SU(4) electrons at fillings 1/3, 9/10 and 5/3 of graphene's N = 1 Landau level, above a metal gate

Electrons with four degenerate flavours on the infinite plane are confined to graphene's N = 1 Landau level, with ν particles per flux quantum. Lengths are in magnetic lengths ℓ, and energies in e²/ℓ. A metal plane at distance 3 gives each charge an opposite image. The pair potential is v(r) = 1/r − 1/√(r² + 36), with transform v̂(k) = 2π(1 − exp(−6k))/k. The level's form factor is F = 1 − (1/4)x, with x = k². We bound ε, the least interaction energy per particle less the uniform mean field, over all flavour states, in this projected model.

Bounds are rounded outwards: lower ones and their terms down, and upper ones (the trial states' energies) up. Gaps and percentages come from the printed numbers.

The guiding centres Rⱼ have a structure factor s = ⟨|Σⱼ exp(ik·Rⱼ)|²⟩/N ≥ 0, averaged over angles and without the mean density's peak. Write x = k² and [f] = ∫s f exp(−x/2) dx. A particle has on average aₘ = 2ν − 2(−1)ᵐ + [Lₘ] ≥ 0 partners of relative angular momentum m, with Laguerre's Lₘ(x). Swapping a pair's flavours gives −(−1)ᵐ, so the SU(4) generators' structure factor, also nonnegative, has moments [Lₘ]′ = 15/2 − (5/4)aₘ for even m and −15/2 + (3/4)aₘ for odd m. With U = (1 − (1/4)x)² v̂/(4π), ε = ε₀ + [U]/2, where ε₀ = −½∫U exp(−x/2) dx = −0.35157, rounded down. Since s ≥ 0, any W ≤ U has [W] ≤ [U], and any Y ≥ 0 has [Y] ≥ 0. A certificate is a W whose moment the constraints bound from below. Interval arithmetic proves each inequality for all x > 0.

ν = 1/3.
W = 0.221475L₀ + 0.0955L₁ + 0.0405L₂ + 0.0058L₃ = 0.363275 − 0.1939x + 0.0579x²/2 − 0.0058x³/6 ≤ U
Y = 0.0001L₀ ≥ 0

x | 0.5 | 1 | 2.5 | 4 | 7 | 9.5 | 15
U | 0.5336 | 0.2806 | 0.0445 | 0 | 0.1063 | 0.3067 | 0.9763
W | 0.2734 | 0.1974 | 0.0444 | −0.0110 | 0.0930 | 0.3052 | 0.7060
Y | 0.0001 | 0.0001 | 0.0001 | 0.0001 | 0.0001 | 0.0001 | 0.0001

So [W] − [Y]′ = 0.3206 − 0.72655ν + 0.2216a₀ + 0.0955a₁ + 0.0405a₂ + 0.0058a₃, and ε ≥ −0.3516 + 0.0392 = −0.3124.

ν = 9/10. No short certificate was found that gains much.

ν = 5/3. No short certificate was found that gains much.

Upper bounds come from Hartree–Fock states with full flavours and one partly filled. Uniform occupation f of a flavour gives its particles fε₀. One crystal with nearly the same aₘ as another is left out.

State | ν = 1/3 | ν = 9/10 | ν = 5/3
uniform occupation | −0.117 | −0.3164 | −0.3046
stripes | −0.240 (period 4.3) | −0.3268 (period 6.3) | −0.3292 (period 4.3)
triangular Wigner crystal | −0.268 | −0.3298 (of holes) | −0.3349 (of holes)
triangular crystal of 2-particle bubbles | −0.223 | – | −0.3259 (of holes)
triangular crystal of 3-particle bubbles | −0.173 | – | −0.3160 (of holes)

Optimized lower bounds follow, first from the pair constraints up to a given m, and last with one group of them left out.

Constraints | ν = 1/3 | ν = 9/10 | ν = 5/3 | Time
s ≥ 0 alone | −0.352 | −0.3516 | −0.3516 | –
m ≤ 1 | −0.340 | −0.3516 | −0.3516 | 0.03 s
m ≤ 3 | −0.312 | −0.3516 | −0.3516 | 0.05 s
m ≤ 5 | −0.312 | −0.3516 | −0.3516 | 0.06 s
m ≤ 7 | −0.312 | −0.3516 | −0.3516 | 0.08 s
m ≤ 11 | −0.312 | −0.3516 | −0.3516 | 0.1 s
m ≤ 15 | −0.312 | −0.3516 | −0.3516 | 0.2 s
m ≤ 19 | −0.312 | −0.3516 | −0.3516 | 0.2 s
m ≤ 18 without aₘ ≥ 0 | −0.352 | −0.3516 | −0.3516 | –
m ≤ 19 without the flavour channel | −0.312 | −0.3516 | −0.3516 | –

With gaps relative to the best trial energy:
At ν = 1/3, −0.312 ≤ ε ≤ −0.268 (16%); at maximal polarization, the pair constraints of the one partly filled flavour give ε ≥ −0.310.
At ν = 9/10, −0.3516 ≤ ε ≤ −0.3298 (6.6%); at maximal polarization, the pair constraints of the one partly filled flavour give ε ≥ −0.3303.
At ν = 5/3, −0.3516 ≤ ε ≤ −0.3349 (5.0%); at maximal polarization, the pair constraints of the one partly filled flavour give ε ≥ −0.3432.

The first amplitudes at the relaxations' optima are uncertified, and 0 means under 0.0005. They're left out for ν = 9/10 and ν = 5/3.

m | 0 | 1 | 2 | 3 | 4 | 5 | 6 | 7
pseudopotential Vₘ | 0.551 | 0.343 | 0.232 | 0.155 | 0.118 | 0.0954 | 0.0793 | 0.0676
ν = 1/3: aₘ with pair constraints | 0 | 0 | 0 | 0 | 0.49 | 5.36 | 0.12 | 0
in the best trial state | 0 | 0.28 | 0 | 1.40 | 0 | 2.08 | 0 | 1.52